A sum of squares for the XY model in a field on a tetrahedron

Each site has a spin ½ with Pauli matrices X, Y, Z, and a string is a product of these. Enclose the lowest eigenvalue E₀ of
  (a) H = −4X₁X₂ − 4X₁X₃ − 4X₁X₄ − 2X₂X₃ − 2X₂X₄ − 2X₃X₄ − 4Y₁Y₂ − 4Y₁Y₃ − 4Y₁Y₄ − 4Y₂Y₃ − 4Y₂Y₄ − 4Y₃Y₄ − Z₁ − 3Z₂ − 3Z₃ − 3Z₄
  (b) H = −3X₁X₂ − 3X₁X₃ − 3X₁X₄ − 3X₂X₃ − 3X₂X₄ − 3X₃X₄ − Y₁Y₂ − Y₁Y₃ − Y₁Y₄ − Y₂Y₃ − Y₂Y₄ − Y₃Y₄ − 5Z₁ − 5Z₂ − 5Z₃ − 5Z₄

(a) Giving each term its own lowest eigenvalue, E₀ ≥ −52. The aim is to write the energy as a constant plus squares A†A, whose means cannot be negative. H is unchanged by the site permutations (2 3 4) and (2 3). Average the ground state over the group that these generate, and write ≃ between operators that then have equal means. Then H ≃ −12X₁X₂ − 6X₂X₃ − 12Y₁Y₂ − 12Y₂Y₃ − Z₁ − 9Z₂. In A†A, two strings with real coefficients leave a cross term only if they commute, and a relative factor i reverses that. Take
  A₁ = 4X₂X₃ + 6Y₁Y₂ − 9Y₂Y₃ − 3iY₁X₂ − 3iX₁Y₂ + 3iY₂X₃ + 5iX₂Y₃ − iY₁X₄ − 5iX₁Z₂Y₃
    A₁†A₁ = 211 + 102Z₂Z₃ + 24X₁Z₂X₃ − 150Z₂ − 94Z₃ − 138Y₁Y₃ − 36Z₁ + 114Y₁Z₂Y₃ − 90X₁X₂ + 18Z₁Z₂ + 6X₂X₄ − 30Z₁Y₂Y₃ − 18X₁X₃ − 6Y₁Y₂X₃X₄ + 30X₁X₂Z₃ − 10Y₁X₂Y₃X₄ ≃ 211 + 102Z₂Z₃ + 54X₁Z₂X₃ − 244Z₂ − 138Y₁Y₂ − 36Z₁ + 114Y₁Y₂Z₃ − 108X₁X₂ + 18Z₁Z₂ + 6X₂X₃ − 30Z₁Y₂Y₃ − 16Y₁Y₂X₃X₄
  A₂ = 2X₁X₂ + X₁X₃ + 4Y₁Y₂ − 5Y₁Y₃ − 2iY₁X₃ + iY₃X₄ − iX₁Y₄ − iX₂Y₄ + 3iX₃Y₄ − 4iZ₁X₂Y₃
    A₂†A₂ = 78 − 2X₂X₃ − 16Z₁Z₂ + 8Z₁X₂X₃ − 16Y₁Y₃ + 10Z₁Z₃ + 4Z₁ − 2X₁Z₃X₄ − 40Y₂Y₃ − 8Z₁Y₂Y₄ − 8Y₁Z₂Y₄ + 20Z₃ + 18Z₁Y₃Y₄ − 30Y₁Z₃Y₄ − 38X₁X₂ + 4Y₁X₂X₃Y₄ − 12Y₁Y₄ − 16X₁X₂Z₃ + 6Z₃Z₄ − 8Z₁X₂X₄ − 6X₁X₃ ≃ 78 − 2X₂X₃ − 6Z₁Z₂ − 28Y₁Y₂ + 4Z₁ − 18X₁Z₂X₃ − 40Y₂Y₃ + 10Z₁Y₂Y₃ − 38Y₁Y₂Z₃ + 20Z₂ − 44X₁X₂ + 4Y₁Y₂X₃X₄ + 6Z₂Z₃
  A₃ = X₃ − X₄ + iY₃Z₄ − iZ₃Y₄
    A₃†A₃ = 4 − 4X₃X₄ − 4Z₃Z₄ − 4Y₃Y₄ ≃ 4 − 4X₂X₃ − 4Z₂Z₃ − 4Y₂Y₃
Let W = A₁†A₁ + 3A₂†A₂ + 30A₃†A₃, and compare it with the energy term by term:
operator | coefficient in W | in 20H
X₁X₂ | −108 + 3·(−44) = −240 | −240
X₂X₃ | 6 + 3·(−2) + 30·(−4) = −120 | −120
Y₁Y₂ | −138 + 3·(−28) = −222 | −240
Y₂Y₃ | 3·(−40) + 30·(−4) = −240 | −240
Z₁ | −36 + 3·4 = −24 | −20
Z₂ | −244 + 3·20 = −184 | −180
Z₂Z₃ | 102 + 3·6 + 30·(−4) = 0 | 0
X₁Z₂X₃ | 54 + 3·(−18) = 0 | 0
Y₁Y₂Z₃ | 114 + 3·(−38) = 0 | 0
Z₁Z₂ | 18 + 3·(−6) = 0 | 0
Z₁Y₂Y₃ | −30 + 3·10 = 0 | 0
Y₁Y₂X₃X₄ | −16 + 3·4 = −4 | 0
1 | 211 + 3·78 + 30·4 = 565 | 0
So 20H ≃ W − 565 − 18Y₁Y₂ + 4Z₁ + 4Z₂ + 4Y₁Y₂X₃X₄. As ⟨W⟩ ≥ 0 and no string's mean exceeds 1 in size, E₀ ≥ (−565 − 18 − 4 − 4 − 4)/20 = −119/4 = −29.75.

For an upper bound, start from the state with X₁X₂ = Y₁Y₂ = X₃X₄ = Y₃Y₄ = 1. With c = cos θ and s = sin θ, U = exp(iθG/2) has U†PU = cP + i·sPG if P anticommutes with G. Apply U in turn for
  G = Y₂X₃Z₄, c₁ = 3/5, s₁ = −4/5
  G = X₁Y₃Z₄, c₂ = 4/5, s₂ = 3/5
  G = X₂Y₃Z₄, c₃ = 24/25, s₃ = 7/25
Only products of the fixed strings have nonzero means in the starting state, so ⟨X₁X₂⟩ = ⟨X₃X₄⟩ = c₁ = 3/5, ⟨X₁X₃⟩ = ⟨X₂X₄⟩ = c₁s₂c₃ + c₂s₃ = 356/625, ⟨X₁X₄⟩ = ⟨X₂X₃⟩ = s₂c₃ + c₁c₂s₃ = 444/625, ⟨Y₁Y₂⟩ = ⟨Y₃Y₄⟩ = c₂c₃ − c₁s₂s₃ = 417/625, ⟨Y₁Y₃⟩ = ⟨Y₂Y₄⟩ = −s₁c₂ = 16/25, ⟨Y₁Y₄⟩ = ⟨Y₂Y₃⟩ = −s₁c₃ = 96/125, ⟨Z₁⟩ = ⟨Z₂⟩ = ⟨Z₃⟩ = ⟨Z₄⟩ = 0. This gives ⟨H⟩ = −4·(3/5) − 4·(356/625) − 4·(444/625) − 2·(444/625) − 2·(356/625) − 2·(3/5) − 4·(417/625) − 4·(16/25) − 4·(96/125) − 4·(96/125) − 4·(16/25) − 4·(417/625) = −27.8816.

Hence −29.75 ≤ E₀ ≤ −27.8816, a gap of 6.7% of the trial energy's depth below the spectrum's mean (at 0). Numerically (uncertified) E₀ ≈ −28.5830, so the lower bound has 62% of the slack. Of the unrounded lower bound's slack in the ground state, in shares rounded to add up, the squares in turn hold 18%, 11%, 0%, and the leftover terms 71%.

(b) Term by term, E₀ ≥ −44. H is unchanged by the site permutations (1 2 3 4) and (1 2). Average the ground state over the group that these generate, and write ≃ between operators that then have equal means. Then H ≃ −18X₁X₂ − 6Y₁Y₂ − 20Z₁. Take
  A₁ = 5X₃X₄ − 5Y₃Y₄ − 9Z₃ + 3Z₄ + 12iY₃X₄
    A₁†A₁ = 284 − 4Z₃Z₄ − 120Z₃ − 120Z₄ − 216X₃X₄ − 72Y₃Y₄ ≃ 284 − 4Z₁Z₂ − 240Z₁ − 216X₁X₂ − 72Y₁Y₂
Let W = A₁†A₁:
operator | in W | in 12H
X₁X₂ | −216 | −216
Y₁Y₂ | −72 | −72
Z₁ | −240 | −240
Z₁Z₂ | −4 | 0
1 | 284 | 0
So 12H ≃ W − 284 + 4Z₁Z₂. Thus E₀ ≥ (−284 − 4)/12 = −24.

For an upper bound, take these blocks side by side (unnormalized, with Z = 1 on ↑):
  2|↑⟩ + |↓⟩ on site 1, with ⟨X₁⟩ = 4/5, ⟨Y₁⟩ = 0, ⟨Z₁⟩ = 3/5
  2|↑⟩ + |↓⟩ on site 2, with ⟨X₂⟩ = 4/5, ⟨Y₂⟩ = 0, ⟨Z₂⟩ = 3/5
  2|↑⟩ + |↓⟩ on site 3, with ⟨X₃⟩ = 4/5, ⟨Y₃⟩ = 0, ⟨Z₃⟩ = 3/5
  2|↑⟩ + |↓⟩ on site 4, with ⟨X₄⟩ = 4/5, ⟨Y₄⟩ = 0, ⟨Z₄⟩ = 3/5
A term's mean is the product of its parts' means in the blocks. This gives ⟨H⟩ = −3·(4/5)·(4/5) − 3·(4/5)·(4/5) − 3·(4/5)·(4/5) − 3·(4/5)·(4/5) − 3·(4/5)·(4/5) − 3·(4/5)·(4/5) − 5·(3/5) − 5·(3/5) − 5·(3/5) − 5·(3/5) = −23.52.

Hence −24 ≤ E₀ ≤ −23.52, a gap of 2.0% of the trial energy's depth below the spectrum's mean (at 0). Numerically E₀ ≈ −23.6619, so the lower bound has 70% of the slack.